Raising a lower bound a few Pauli strings at a time: two C–H σ bonds of the cation [CH2+]N=O

The cation CH₂NO⁺ (SMILES [CH2+]N=O). Bond lengths in Å: C–H4, C–H5 1.09. We keep 4 electrons in 4 atom-centred combinations of RHF/def2-SVP orbitals, and freeze the other 18. They are 1 = sp(C→H4), 2 = s(H4), 3 = sp(C→H5), 4 = s(H5).

We keep only the states in which each of the orbital pairs (1, 2) and (3, 4) holds one up and one down electron. Each electron is then a qubit, which is 0 in the first orbital of its pair and 1 in the second. Qubits 1 and 2 are the pairs' up electrons, and 3 and 4 their down electrons. Leaving out states can only raise the energy, so a lower bound for these qubits is not one for the whole active space. In Pauli strings, with rounded coefficients in millihartree and without its constant or any very small terms, H is defined as the average of this sum and its image under the exchange of qubits 1 ↔ 3 and 2 ↔ 4:
−828 X1 − 269 Z1 − 828 X2 − 269 Z2 + 3 X1X2 − 9 X1Z2 − 9 Z1X2 + 50 Z1Z2 + 16 X1X3 − 24 X1Z3 + 149 Z1Z3 + 2 X1X4 − 14 X1Z4 − 14 Z1X4 + 74 Z1Z4 + 16 X2X4 − 24 X2Z4 + 149 Z2Z4

E₀ is the lowest eigenvalue of this H. Its energy is linear in the moments, the expectation values of Pauli strings. As H is real, we can take the state to be real, so that strings with an odd number of Y's have moment zero. We also average the state over the exchange, so that a string and its image have the same moment. Minimizing ⟨H⟩ over all values of the moments that meet a chosen set of necessary conditions is a semidefinite program, and gives a lower bound (the moment or sum-of-squares hierarchy, or bootstrap).

The conditions that we impose are:
- Box bounds: every moment is within ±1.
- The square O†O has ⟨O†O⟩ ≥ 0 for every real combination O of the operators in a chosen basis, so that their moment matrix ⟨A†B⟩ is positive semidefinite. The basis can hold 1 and any string on one or two qubits, times i if it has an odd number of Y's. Products follow from X² = Y² = Z² = 1, XY = iZ, YZ = iX and ZX = iY. A moment enters the program when it first appears in H or in a condition, so a larger basis can bring new unknowns. So we test a candidate on the known part of its matrix, leaving out the operators whose products with it are new moments.

This H is small enough to diagonalize, so we do that first. To make a trial state, we take the main kets of the exact lowest state, and optimize and round their amplitudes. This trial state, which we don't normalize, gives an upper bound. Its kets give the qubits in order, with Z = 1 on 0 and Z = −1 on 1.
ψ = 50|0000⟩ + 47|1000⟩ + 47|0100⟩ + 47|0010⟩ + 47|0001⟩ + 42|1100⟩ + 42|0011⟩ + 40|0110⟩ + 40|1001⟩ + 31|1010⟩ + 31|0101⟩ + 25|1110⟩ + 25|1101⟩ + 25|1011⟩ + 25|0111⟩ + 14|1111⟩
Its energy is U ≈ −1725.751. By the gap we mean U minus the lower bound, and by a gain or loss a rise or fall of the lower bound. We also use E₀ to judge our progress and decide when to stop.

We start with these operators in the basis:
Basis: 1
The bound is then −2747.

At each step we look for single operators or small groups that would rule out the current minimizer, and shortlist them, mainly by cheap estimates that use ψ. We try each candidate by solving again, and keep the one that raises the bound most per operator. Those that we show or work through are picked afterwards: the winner, and a sample that favours large gains and violations. Choices are made before rounding, and ties or very near ties are broken arbitrarily. Gains, losses and computed bounds follow from the rounded gaps, so a very small gain or loss shows as zero. Moments, matrix entries, weights and other diagnostics are each rounded from unrounded values, so they can disagree in the last digits, or show as zero when small. Numbers are computed in floating point unless they are called proved. Proved bounds are rounded outwards, and the windows between them come from the printed numbers. By the minimizer we mean the optimal moments, taken near their analytic centre if they aren't unique.

The dual solution is a certificate: it writes ⟨H⟩ as the bound plus nonnegative terms, such as weighted squares. A term's slack is its value in ψ, so the slacks add up to the gap and show where the bound, or ψ, falls short. In a tight certificate, an operator's square can therefore have a large weight only if the operator nearly annihilates ψ. A certificate's split into squares isn't unique, so squares that we quote in different places can come from different splits.

Step 1. The gap is 1021. We try 22 candidates, and show 9.
Terms with most slack, taking at most one from each block: 269(1 − ⟨Z1⟩) has 204; 269(1 − ⟨Z2⟩) has 204.
(a) The minimizer has ⟨Z1⟩ = 1 (0.24 in ψ), ⟨Z1Z2⟩ = −1 (0.05 in ψ), ⟨Z1Z4⟩ = −1 (0.02 in ψ), ⟨Z2⟩ = 1 and ⟨Z1Z3⟩ = −1. For O = Z1 + Z2 + Z3 − 1,
⟨O†O⟩ = 4 + 2⟨Z1Z2⟩ + 2⟨Z1Z3⟩ − 4⟨Z1⟩ + 2⟨Z1Z4⟩ − 2⟨Z2⟩ = 4.00 − 2.00 − 2.00 − 4.00 − 2.00 − 2.00 = −8.00, against 2.5 in ψ.
Adding Z1, Z2 and Z3 would constrain ⟨Z1⟩, ⟨Z2⟩, ⟨Z1Z3⟩, ⟨Z1Z4⟩ and ⟨Z1Z2⟩, whose box-bound terms have slack 204 + 204 + 135 + 75 + 52 = 670. They gain 374, though none of them helps alone.
(b) The minimizer has ⟨Z2Z4⟩ = −1 (−0.09 in ψ). For O = Z1 − Z1Z2 − Z1Z4,
⟨O†O⟩ = 3 − 4⟨Z2⟩ + 2⟨Z2Z4⟩ = 3.00 − 4.00 − 2.00 = −3.00, against 1.8 in ψ.
Adding Z1, Z1Z2 and Z1Z4 would constrain ⟨Z1⟩, ⟨Z2⟩, ⟨Z2Z4⟩, ⟨Z1Z4⟩ and ⟨Z1Z2⟩, whose box-bound terms have slack 204 + 204 + 135 + 75 + 52 = 670. They gain 374, though none of them helps alone.
Gains from other candidates: Z1, Z1Z2 and Z1Z3 → 374; Z1 and Z1Z4 → 148; Z2 and Z3 → 148; Z2, Z3 and Z4 → 374; Z2 and Z1Z2 → 100; Z2, Z1Z2 and Z2Z3 → 374; Z2 and Z2Z3 → 148.
We keep Z1, Z2 and Z3.

Step 2. The gap is 647. We try 51 candidates, and show 13.
Terms with most slack: the square of Z2 + 0.56 Z3 + 0.46 Z1 − 1.24 with weight 108 has 202; 149(1 + ⟨Z2Z4⟩) has 135.
(a) The minimizer has ⟨Z2⟩ = 1.00 (0.24 in ψ) and ⟨X2⟩ = 1. For O = Z2 − 0.7 iY2 − 0.7,
⟨O†O⟩ = 1.98 − 1.4⟨X2⟩ − 1.4⟨Z2⟩ = 1.98 − 1.40 − 1.40 = −0.82, against 0.30 in ψ.
Adding iY2 would constrain ⟨X2⟩, whose box-bound term has slack 37. It gains 199.
(b) The minimizer has ⟨X1Z3⟩ = 1 (0.28 in ψ; coefficient −24 in ⟨H⟩, counting every term with this moment) and ⟨Z1Z3⟩ = −0.88 (−0.09 in ψ). For O = Z1 − 0.8 X3 + 0.7 Z3,
⟨O†O⟩ = 2.13 − 1.6⟨X1Z3⟩ + 1.4⟨Z1Z3⟩ = 2.13 − 1.60 − 1.23 = −0.70, against 1.6 in ψ.
Adding X3 would constrain ⟨X1⟩, ⟨X1Z3⟩ and ⟨X1Z4⟩, whose box-bound terms have slack 37 + 17 + 11 = 65. It gains 29.
Gains from other candidates: iY1 → 137; X2 → 191; X2 and X4 → 231; iY2 and X2Z4 → 343; Z4 → 166; X1X2 → 3; Z1Z2 and Z1Z4 → 178; X2X3 → 2; iX2Y3 → 2; X2Z3 → 13; Z2Z4 → 174.
We keep iY2. To see why iY2 and Z2 go together, note that iY2|0100⟩ = Z2|0000⟩. These kets have amplitudes 47 and 50 in ψ, so they cancel in iY2 − 0.94 Z2. Its square averages to 0.087 in ψ, against 1.0 for iY2 alone. The new certificate has iY2 in the square of Z2 − 0.97 iY2 + 0.09 Z3 − 0.31 + …, with weight 428, and its cross terms with iY2 supply all of the coefficient −828 of ⟨X2⟩ in ⟨H⟩.

In tables, O combines the new operators, and perhaps some already in the basis, so that its square has a negative average at the minimizer.

Step 3. The gap is 448. We try 51 candidates, and show 6.
The off-diagonal moments that lower the minimizer's energy most, relative to ψ, are ⟨X1⟩ = 1 (0.96 in ψ; coefficient −828 in ⟨H⟩), ⟨X1X3⟩ = −1 (0.93 in ψ; coefficient 16 in ⟨H⟩) and ⟨X2X4⟩ = −1 (0.93 in ψ; coefficient 16 in ⟨H⟩).
The minimizer has ⟨Z2Z4⟩ = −1 (−0.09 in ψ) and ⟨X2⟩ = 0.97. For O = Z2 − 0.7 iY2 + 0.7 Z4,
⟨O†O⟩ = 1.98 − 1.4⟨X2⟩ + 1.4⟨Z2Z4⟩ = 1.98 − 1.36 − 1.40 = −0.78, against 0.51 in ψ.
Adding Z4 would constrain ⟨Z2Z4⟩, whose box-bound term has slack 135. It gains 144.
Other candidates:
add | O | ⟨O†O⟩ | in ψ | gain
iY3 | Z3 − 0.8 iY3 + 0.6 Z1 | −0.42 | 0.36 | 157
iY1X2 | Z1 + 0.8 iY1X2 + 0.6 Z3 | −0.42 | 3.3 | 3
iY1Z2 | Z1 − 0.8 iY1Z2 + 0.6 Z3 | −0.42 | 1.5 | 9
Z1Z2 | iY2 − 0.6 Z2 − 0.6 Z1Z2 | −0.35 | 0.47 | 6
Z2X3 | iY2 − Z2 + Z2X3 | −2.9 | 1.0 | 16
We keep iY3. Note that iY3|0010⟩ = Z3|0000⟩. These kets have amplitudes 47 and 50 in ψ, so they cancel in iY3 − 0.94 Z3. Its square averages to 0.087 in ψ, against 1.0 for iY3 alone. The new certificate has iY3 in the square of Z3 − 0.97 iY3 + 0.17 Z1 − 0.24 + …, with weight 429, and its cross terms with iY3 supply all of the coefficient −828 of ⟨X1⟩ in ⟨H⟩.

Step 4. The gap is 291.4. We try 51 candidates, and show 8.
Terms with most slack: 149(1 + ⟨Z2Z4⟩) has 135; 16(1 + ⟨X1X3⟩) has 31; 16(1 + ⟨X2X4⟩) has 31.
Off the diagonal, the energy is lowered most by ⟨X1X3⟩ = −1 (0.93 in ψ; coefficient 16 in ⟨H⟩), ⟨X2X4⟩ = −1 (0.93 in ψ; coefficient 16 in ⟨H⟩) and ⟨X1Z3⟩ = 1 (0.28 in ψ; coefficient −24 in ⟨H⟩).
The minimizer has ⟨Z2Z4⟩ = −1 (−0.09 in ψ) and ⟨X2Z4⟩ = 1 (0.28 in ψ; coefficient −24 in ⟨H⟩). For O = X2Z4 − 0.7 iY2 − 0.7,
⟨O†O⟩ = 1.98 + 1.4⟨Z2Z4⟩ − 1.4⟨X2Z4⟩ = 1.98 − 1.40 − 1.40 = −0.82, against 1.5 in ψ.
Adding X2Z4 would bring in the new moments ⟨Z1X2Z4⟩ and ⟨Z1Z2X4⟩, and constrain ⟨Z2Z4⟩ and ⟨X2Z4⟩, whose box-bound terms have slack 135 + 17 = 152. It gains 140.3.
Other candidates:
add | O | ⟨O†O⟩ | in ψ | gain
X1, Z4 | X1 − Z2 − Z4 | −3.0 | 1.9 | 180.5
Z4 | Z2 − 0.7 iY2 + 0.7 Z4 | −0.76 | 0.51 | 146.4
X1X3 | X1X3 + 0.7 iY3 + 0.7 | −0.82 | 2.9 | 29.7
X1Z3 | iY3 − Z3 + X1Z3 | −2.9 | 1.0 | 42.2
iY1Z3 | Z1 − iY1Z3 + 0.8 Z3 − 0.7 iY3 | −0.15 | 1.4 | 12.7
X2Z3 | iY3 − Z3 + X2Z3 | −2.8 | 1.0 | 14.4
iZ2Y3 | Z3 − 0.7 iZ2Y3 − 0.6 iY3 | −0.47 | 0.57 | 10.1
We keep Z4. The new certificate has Z4 in the square of Z2 − 0.96 iY2 + 0.17 Z4 − 0.28 + …, with weight 427.

Step 5. The gap is 145.0. We try 51 candidates, and show 7.
Terms with most slack: 16(1 + ⟨X1X3⟩) has 31; 16(1 + ⟨X2X4⟩) has 31; 24(1 − ⟨X1Z3⟩) has 17.
Off the diagonal, the energy is lowered most by ⟨X1X3⟩ = −1 (0.93 in ψ; coefficient 16 in ⟨H⟩), ⟨X2X4⟩ = −1 (0.93 in ψ; coefficient 16 in ⟨H⟩) and ⟨X1Z3⟩ = 1 (0.28 in ψ; coefficient −24 in ⟨H⟩).
add | O | ⟨O†O⟩ | in ψ | gain
X1, X2 | X1 + X2 − 0.8 Z3 − 0.8 Z4 | −5.1 | 3.5 | 75.4
X3, X4 | X3 + X4 − 0.8 Z1 − 0.8 Z2 | −5.1 | 3.5 | 75.4
X1Z3 | iY3 − Z3 + X1Z3 | −2.9 | 1.0 | 41.7
Z1X3 | Z1X3 − 0.6 Z1 − 0.7 | −0.53 | 0.52 | 18.5
X2Z3 | iY3 − Z3 + X2Z3 | −2.9 | 1.0 | 12.5
Z2X3 | iY2 − Z2 + Z2X3 | −2.9 | 1.0 | 12.5
X3Z4 | X3Z4 − 0.6 Z4 − 0.7 | −0.53 | 0.58 | 5.6
We keep X1Z3. Note that X1Z3|1000⟩ = Z3|0000⟩. These kets have amplitudes 47 and 50 in ψ, so they cancel in X1Z3 − 0.94 Z3. Its square averages to 0.087 in ψ, against 1.0 for X1Z3 alone. The new certificate has X1Z3 in the square of Z3 − 0.95 X1Z3 − 0.17 iY3 + 0.25 + …, with weight 51, and its cross terms with X1Z3 supply all of the coefficient 16 of ⟨X1X3⟩ in ⟨H⟩.

Step 6. The gap is 103.3. We try 51 candidates, and show 11.
(a) The minimizer has ⟨X2X4⟩ = −1 (0.93 in ψ; coefficient 16 in ⟨H⟩) and ⟨X2⟩ = 0.96. For O = iY2 − Z2 + Z2X4,
⟨O†O⟩ = 3 − 4⟨X2⟩ + 2⟨X2X4⟩ = 3.00 − 3.84 − 2.00 = −2.84, against 1.0 in ψ.
Adding Z2X4 would bring in the new moments ⟨Z1X2Z4⟩, ⟨Z1Z2X4⟩ and ⟨X1Z2Z3X4⟩, and constrain ⟨X2X4⟩ and ⟨X2Z4⟩, whose box-bound terms have slack 31 + 17 = 48. It gains 41.9.
(b) The minimizer has ⟨Z1X2⟩ = 1 (0.23 in ψ; coefficient −9 in ⟨H⟩), ⟨Z1X4⟩ = 1 (0.24 in ψ; coefficient −14 in ⟨H⟩) and ⟨Z1Z3⟩ = −0.11. For O = X2 + X4 − 0.8 Z1 − 0.8 Z3,
⟨O†O⟩ = 3.28 + 2⟨X2X4⟩ − 3.2⟨Z1X2⟩ − 3.2⟨Z1X4⟩ + 1.28⟨Z1Z3⟩ = 3.28 − 2.00 − 3.20 − 3.20 − 0.14 = −5.26, against 3.5 in ψ.
Adding X2 and X4 would bring in the new moments ⟨X1X2Z3⟩ and ⟨Z1X2X3⟩, and constrain ⟨X2X4⟩, ⟨X2Z4⟩, ⟨Z1X4⟩ and ⟨Z1X2⟩, whose box-bound terms have slack 31 + 17 + 11 + 7 = 66. They gain 66.1, and separately they gain 35.4 and 33.3.
Gains from other candidates: X2 → 35.4; X1Z2, Z2Z3 and Z2X4 → 85.4; X1X3 → 7.1; iZ1Y3 → 8.0; iX2Y3 → 3.9; X2Z3 → 17.7; iY2Z4 → 18.8; iZ2Y4 → 12.8; Z3X4 → 14.1.
We keep Z2X4. Note that Z2X4|0001⟩ = Z2|0000⟩. These kets have amplitudes 47 and 50 in ψ, so they cancel in Z2X4 − 0.94 Z2. Its square averages to 0.087 in ψ, against 1.0 for Z2X4 alone. The new certificate has Z2X4 in the square of Z2 − 0.95 Z2X4 − 0.16 iY2 + 0.25 + …, with weight 52, and its cross terms with Z2X4 supply all of the coefficient 16 of ⟨X2X4⟩ in ⟨H⟩.

Step 7. The gap is 61.4. We try 51 candidates, and show 12.
(a) The minimizer has ⟨X1X4⟩ = −1 (0.91 in ψ; coefficient 2 in ⟨H⟩), ⟨X1Z4⟩ = 1 (0.24 in ψ; coefficient −14 in ⟨H⟩), ⟨X2X4⟩ = 0.83 and ⟨X2Z4⟩ = 0.54. For O = X2X3 + 0.9 iY2 − 0.7 Z2X4 + 0.8,
⟨O†O⟩ = 2.94 − 1.8⟨X1Z4⟩ + 1.6⟨X1X4⟩ − 1.26⟨X2X4⟩ − 1.12⟨X2Z4⟩ = 2.94 − 1.80 − 1.60 − 1.05 − 0.60 = −2.11, against 2.5 in ψ.
Adding X2X3 would bring in the new moments ⟨X1Z2X4⟩ and ⟨Z1X2X3⟩, and constrain ⟨X1Z4⟩, ⟨Z1X4⟩ and ⟨X1X4⟩, whose box-bound terms have slack 11 + 11 + 4 = 26. It gains 25.1.
(b) The minimizer has ⟨X1Z2⟩ = 1 (0.23 in ψ; coefficient −9 in ⟨H⟩) and ⟨Z1X4⟩ = 1 (0.24 in ψ; coefficient −14 in ⟨H⟩). For O = Z2Z3 − 0.7 iY2 − 0.7 X1Z3,
⟨O†O⟩ = 1.98 − 1.4⟨Z1X4⟩ − 1.4⟨X1Z2⟩ = 1.98 − 1.40 − 1.40 = −0.82, against 1.3 in ψ.
Adding Z2Z3 would bring in the new moments ⟨Z1Z2Z3⟩ and ⟨Z1Z2Z4⟩, and constrain ⟨X1Z4⟩, ⟨Z1X4⟩, ⟨X1Z2⟩ and ⟨Z1X2⟩, whose box-bound terms have slack 11 + 11 + 7 + 7 = 36. It gains 30.1.
Gains from other candidates: X1 and X2 → 53.2; X2 and X3 → 53.6; X3 → 24.6; X3 and X4 → 53.2; X4 → 22.2; X1Z2 → 17.7; Z1X3 → 7.7; iY2X3 → 3.9; iZ2Y3 → 10.6; Z3X4 → 17.7.
We keep Z2Z3. The new certificate has Z2Z3 in the square of Z2 + Z3 − 0.68 iY2 + 0.29 Z2Z3 + …, with weight 35, and its cross terms with Z2Z3 supply all of the coefficient −14 of ⟨Z1X4⟩ in ⟨H⟩.

Step 8. The gap is 31.3. We try 50 candidates, and show 12.
Terms with most slack: the square of Z2 + Z3 − 0.86 X1Z3 − 0.86 Z2X4 + … with weight 26 has 12; 3.0(1 + ⟨X1X2⟩) has 6.
(a) The minimizer has ⟨X2Z4⟩ = 0.55 (0.28 in ψ; coefficient −24 in ⟨H⟩), ⟨X2⟩ = 0.95 and ⟨Z2⟩ = 0.26. For O = Z2X4 + 0.9 X2 − 0.6 Z2 − 1.1,
⟨O†O⟩ = 3.38 − 3.18⟨X2⟩ − 2.2⟨X2Z4⟩ + 1.32⟨Z2⟩ = 3.38 − 3.02 − 1.21 + 0.34 = −0.51, against 0.054 in ψ.
Adding X2 would bring in the new moment ⟨X1X2Z3⟩. It gains 9.9.
(b) The minimizer has ⟨X1X2⟩ = −1 (0.91 in ψ; coefficient 3 in ⟨H⟩) and ⟨X1⟩ = 0.95. For O = iY2 − Z2 + X1Z2,
⟨O†O⟩ = 3 − 2⟨X2⟩ + 2⟨X1X2⟩ − 2⟨X1⟩ = 3.00 − 1.90 − 2.00 − 1.90 = −2.80, against 1.0 in ψ.
Adding X1Z2 would bring in the new moment ⟨X1Z2Z4⟩. It gains 13.4.
Gains from other candidates: X1 and X2 → 24.4; X1 and X1X2 → 20.8; Z1Z2 → 3.3; iZ1Y3 → 7.5; X1X4 → 3.1; Z1X4 → 2.4; X2Z3 → 11.6; Z2X3 → 11.6; iZ2Y4 → 7.1; Z3X4 → 13.4.
We keep X1Z2. Note that X1Z2|1000⟩ = Z2|0000⟩. These kets have amplitudes 47 and 50 in ψ, so they cancel in X1Z2 − 0.94 Z2. Its square averages to 0.087 in ψ, against 1.0 for X1Z2 alone. The new certificate has X1Z2 in the square of X1Z2 − 0.97 Z2 + 0.71 X1Z3 + 0.1 iY2 + …, with weight 15, and its cross terms with X1Z2 supply all of the coefficient 3 of ⟨X1X2⟩ in ⟨H⟩.

Step 9. The gap is 17.94. We try 50 candidates, and show 6.
Off the diagonal, the energy is lowered most by ⟨X2Z4⟩ = 0.55 (0.28 in ψ; coefficient −24 in ⟨H⟩), ⟨X1Z3⟩ = 0.44 (0.28 in ψ; coefficient −24 in ⟨H⟩) and ⟨Z1X4⟩ = 0.42 (0.24 in ψ; coefficient −14 in ⟨H⟩).
add | O | ⟨O†O⟩ | in ψ | gain
X4 | Z2 − X4 − Z2X4 + 1 | −1.0 | 0.04 | 8.03
X1X2 | Z2X4 + 0.8 X1X2 − 0.6 Z2 − 1 | −0.38 | 0.13 | 6.97
iY1Z4 | X1Z2 − 0.8 Z2 + 0.5 iY1Z4 | −0.23 | 0.40 | 1.69
X2X3 | Z2X4 + 0.8 X2X3 − 0.6 Z2 − 1 | −0.41 | 0.13 | 11.27
Z2X3 | iY2 − 0.9 Z2X3 − 0.7 Z2Z3 + 0.4 Z1 + 0.3 Z4 | −0.31 | 0.62 | 3.67
Z2Z4 | Z3 − 0.8 iY3 − 0.7 Z2Z4 + 0.4 Z1 | −0.50 | 0.76 | 6.55
We keep X2X3.

Step 10. The gap is 6.67. We try 50 candidates, and show 10.
Terms with most slack: the square of Z2 − 0.54 iY2 − 0.29 Z2X4 − 0.27 Z3 + … with weight 198 has 3.6.
Off the diagonal, the energy is lowered most by ⟨X1Z3⟩ = 0.36 (0.28 in ψ; coefficient −24 in ⟨H⟩), ⟨X2Z4⟩ = 0.34 (0.28 in ψ; coefficient −24 in ⟨H⟩), ⟨X1X3⟩ = 0.88 (0.93 in ψ; coefficient 16 in ⟨H⟩) and ⟨X2X4⟩ = 0.89 (0.93 in ψ; coefficient 16 in ⟨H⟩).
add | O | ⟨O†O⟩ | in ψ | gain
iY1 | Z1 − 0.9 iY1 + 0.6 X2X3 + 0.4 X1Z3 − 0.9 | −0.18 | 0.055 | 2.48
X2 | X2 − 0.9 X2X3 − 0.3 Z3 − 0.3 Z4 − 0.2 Z1 | −0.12 | 0.15 | 3.07
X3 | X3 − 0.9 X2X3 − 0.3 Z1 − 0.3 Z2 − 0.2 Z4 | −0.11 | 0.15 | 2.78
X4 | X4 + X1Z3 − 0.9 Z3 − 1 | −0.42 | 0.18 | 3.02
X4, X1X4 | Z2 − X4 − X1Z2 + X1X4 | −1.1 | 0.14 | 3.29
Z1X2 | Z1 − Z1X2 − 0.8 Z2X4 + 0.7 iY2 + 0.5 X2X3 | −0.22 | 0.23 | 0.58
X1X4 | Z2 − X1Z2 + 0.8 X1X4 − 0.7 | −0.30 | 0.17 | 1.09
iX2Y3 | iY3 − 0.5 Z3 − 0.5 iX2Y3 + 0.1 X2X3 − 0.1 Z2Z3 | −0.015 | 0.018 | 1.51
iY2Z3 | Z2 − 0.9 iY2 − 0.36 iY2Z3 + 0.35 Z2Z3 + 0.2 Z4 − 0.31 | −0.011 | 0.012 | 0.35
X2Z4 | Z3 − X2Z4 − 0.9 iY3 + 0.9 Z4 + 0.2 iY2 | −0.095 | 0.15 | 1.43
We keep X2.

Step 11. The gap is 3.60. We try 50 candidates, and show 11.
(a) The minimizer has ⟨X1Z3⟩ = 0.343 (0.28 in ψ; coefficient −24 in ⟨H⟩), ⟨Z1⟩ = 0.254 (0.241 in ψ), ⟨Z1Z3⟩ = −0.108 (−0.093 in ψ) and ⟨X1⟩ = 0.9498. For O = Z3 − X1Z3 − 0.33 iY1Z3 + 0.2 Z1,
⟨O†O⟩ = 2.1489 − 2⟨X1⟩ + 0.4⟨Z1Z3⟩ − 0.66⟨Z1⟩ − 0.132⟨X1Z3⟩ = 2.1489 − 1.8996 − 0.0432 − 0.1676 − 0.0453 = −0.0068, against 0.0052 in ψ.
Adding iY1Z3 would bring in the new moments ⟨Y1X2Y3⟩ and ⟨Y1Y2Z3⟩. It gains 2.64.
(b) For O = X3 + 0.4 X1Z3 − 1.1,
⟨O†O⟩ = 2.37 − 2.2⟨X1⟩ − 0.88⟨X1Z3⟩ = 2.370 − 2.090 − 0.302 = −0.022, against 0.026 in ψ.
Adding X3 would bring in the new moments ⟨X1Z2X3⟩ and ⟨X1X2Z4⟩. It gains 2.24.
Gains from other candidates: iY1 → 2.47; iX1Y2 and iY2Z3 → 1.33; iY1X2 → 0.84; Z1Z2 → 0.26; iY1X4 → 0.62; Z1X4 → 0.17; iY2X3 → 0.80; X3Z4 → 0.35; Z3Z4 → 0.24.
We keep iY1Z3. The new certificate has iY1Z3 in the square of Z3 − 0.64 iY3 − 0.34 X1Z3 + 0.19 Z1 − 0.13 iY1Z3 + …, with weight 236, and its cross terms with iY1Z3 supply −12 of the coefficient −24 of ⟨X1Z3⟩ in ⟨H⟩.

Step 12. The gap is 0.956. We try 50 candidates, and show 14.
Terms with most slack: the square of Z2 − 0.95 iY2 − 0.2 Z3 + 0.19 X1Z3 + … with weight 248 has 0.48.
(a) The minimizer has ⟨Z1Z2X4⟩ = −0.168 (0.05 in ψ; coefficient 0 in ⟨H⟩), ⟨X2⟩ = 0.953, ⟨Z2⟩ = 0.245, ⟨Z1Z2⟩ = 0.056 and ⟨Z1Z2Z4⟩ = −0.13. For O = Z2 − Z2X4 − 0.3 Z1 − 0.3 Z2Z4,
⟨O†O⟩ = 2.18 − 2⟨X2⟩ − 0.6⟨Z1Z2⟩ − 0.6⟨Z2⟩ + 0.6⟨Z1Z2X4⟩ + 0.18⟨Z1Z2Z4⟩ = 2.180 − 1.906 − 0.034 − 0.147 − 0.101 − 0.023 = −0.031, against 0.12 in ψ.
Adding Z2Z4 would bring in the new moment ⟨X1Z2Z3Z4⟩. It gains 0.604.
(b) The minimizer has ⟨Z1X2X3⟩ = 0.350 (0.27 in ψ; coefficient 0 in ⟨H⟩) and ⟨X1⟩ = 0.955. For O = Z1 − 0.9 iY1 − 0.3 X2X3,
⟨O†O⟩ = 1.9 − 1.8⟨X1⟩ − 0.6⟨Z1X2X3⟩ = 1.900 − 1.719 − 0.210 = −0.029, against 0.020 in ψ.
Adding iY1 would bring in the new moments ⟨Y1Y2⟩ and ⟨Y1Y3⟩. It gains 0.287.
Gains from other candidates: X1, iY1X3 and Z2Z4 → 0.821; iY4 → 0.520; iZ1Y2 → 0.187; X1X3 → 0.073; iX1Y3 → 0.153; Z1X4 → 0.120; iY2Z3 → 0.142; X2X4 → 0.579; X2Z4 → 0.451; iY2Z4 → 0.527; iZ2Y4 → 0.528; X3Z4 → 0.152.
We keep Z2Z4.

Step 13. The gap is 0.352. We try 50 candidates, and show 9.
add | O | ⟨O†O⟩ | in ψ | gain
X1 | X1 − 0.7 Z3 + 0.7 X1Z3 + 0.2 Z1 − 1 | −0.017 | 0.0069 | 0.182
iY1 | Z1 − 0.9 iY1 − 0.8 Z2 + 0.7 Z2X4 − 0.3 X2X3 + 0.2 Z2Z4 | −0.035 | 0.025 | 0.173
X3 | X3 + 0.7 X1Z3 − 0.4 iY3 − 1.15 | −0.0074 | 0.0049 | 0.207
Y1Y3 | iY1Z3 + 0.95 Y1Y3 − 0.3 Z1 + 0.3 iY2 − 0.3 X1Z2 | −0.011 | 0.0086 | 0.109
iZ1Y3 | Z3 − 0.9 X1Z3 − 0.61 iZ1Y3 + 0.36 iY1Z3 | −0.0045 | 0.0046 | 0.123
X1X4 | Z3 − 0.95 iY3 − 0.3 X1X4 + 0.1 Z1 − 0.06 Z4 + 0.06 Z2Z4 | −0.0035 | 0.0029 | 0.041
Z1X4 | Z2 − Z2X4 − 0.6 Z1 + 0.6 Z1X4 − 0.3 Z2Z4 + 0.2 Z4 | −0.059 | 0.035 | 0.012
iY3Z4 | X2X3 − 0.96 X2 + 0.25 iY3 − 0.17 iY1Z3 − 0.05 iY3Z4 − 0.02 Z2Z3 | −0.00043 | 0.0070 | 0.011
Z3Z4 | X2 − 0.96 X2X3 − 0.26 X1Z3 + 0.1 iY1Z3 + 0.06 Z3Z4 − 0.03 Z4 | −0.0011 | 0.0077 | 0.032
We keep X3. The new certificate has X3 in the square of iY3 − 0.97 Z3 + 0.27 X3 − 0.09 Z2 + …, with weight 279, and its cross terms with X3 supply −13 of the coefficient −14 of ⟨X1Z4⟩ in ⟨H⟩.

With 15 operators added, the bound is −1725.896 and the gap is 0.145. We stop here, because little is left to gain in this way.

Putting every allowed operator into the basis would leave a gap of 0.038.

For a proof in whole numbers, we take the conditions that we chose, and leave out operators or split blocks wherever that loses little. We then search for whole numbers near their sum-of-squares certificate for 10⟨H⟩, by lattice reduction and simulated annealing. Each Gram matrix W below is given by its lower triangle. It is positive semidefinite, since in Gaussian elimination every pivot is positive, and so Σ W_AB ⟨A†B⟩ ≥ 0.

Z3: 4170
iY3: −3949 3815
Z2: 309 −176 3449
iY2: −123 −1 −3351 3381
1: −714 666 −127 −113 895
X2: −63 31 −919 1108 −609 868
X3: −499 495 −51 28 −46 33 208
Z1: 745 −704 123 −95 −114 −45 −90 135
Z4: 123 −97 618 −597 −38 −161 −18 34 112
X1Z3: −158 80 7 −11 0 0 24 −27 0 83
Z2X4: 0 −3 −143 80 39 −11 0 0 −25 0 54
X2X3: 1 0 −5 15 −20 20 −34 0 0 −1 2 36
Z2Z4: −2 −1 −58 2 127 −109 1 2 −11 0 23 −9 30
iY1Z3: −165 136 −9 0 51 −7 0 −29 −4 23 0 0 2 14
X1Z2: −7 6 −7 16 −27 29 0 −2 −1 1 −3 3 −6 0 3
Z2Z3: −3 2 1 −7 26 −22 −3 0 0 0 0 −1 4 1 −1 1
Pivots: 4170, 75, 3245, 117, 406, 63, 38, 0.09, 0.09, 0.24, 1.3, 0.14, 0.30, 0.06, 0.10, 0.03

Subtract the averages of all these from 10⟨H⟩. For example, these coefficients of 10⟨H⟩ split as follows:
⟨X1⟩: −8280 = −8280 (Gram matrices)
⟨X2⟩: −8280 = −8274 (Gram matrices) − 6 (remainder)
⟨X1X3⟩: 160 = 160 (Gram matrices)
⟨X1Z3⟩: −240 = −240 (Gram matrices)
⟨X2X4⟩: 160 = 160 (Gram matrices)
⟨X2Z4⟩: −240 = −240 (Gram matrices)
The remainder is −17254 − 6⟨X2⟩ − 2⟨X1X2⟩, which by the box bounds is at least −17262.
So E₀ ≥ −17262/10. The computed bound was −1725.896, so this shorter proof gives up 0.304.

With the trial state, we have proved −1726.200 ≤ E₀ ≤ −1725.750, a window of 0.450. Our earlier diagonalization gave E₀ ≈ −1725.789, so the lower bound is off by 0.411 and the upper by 0.039.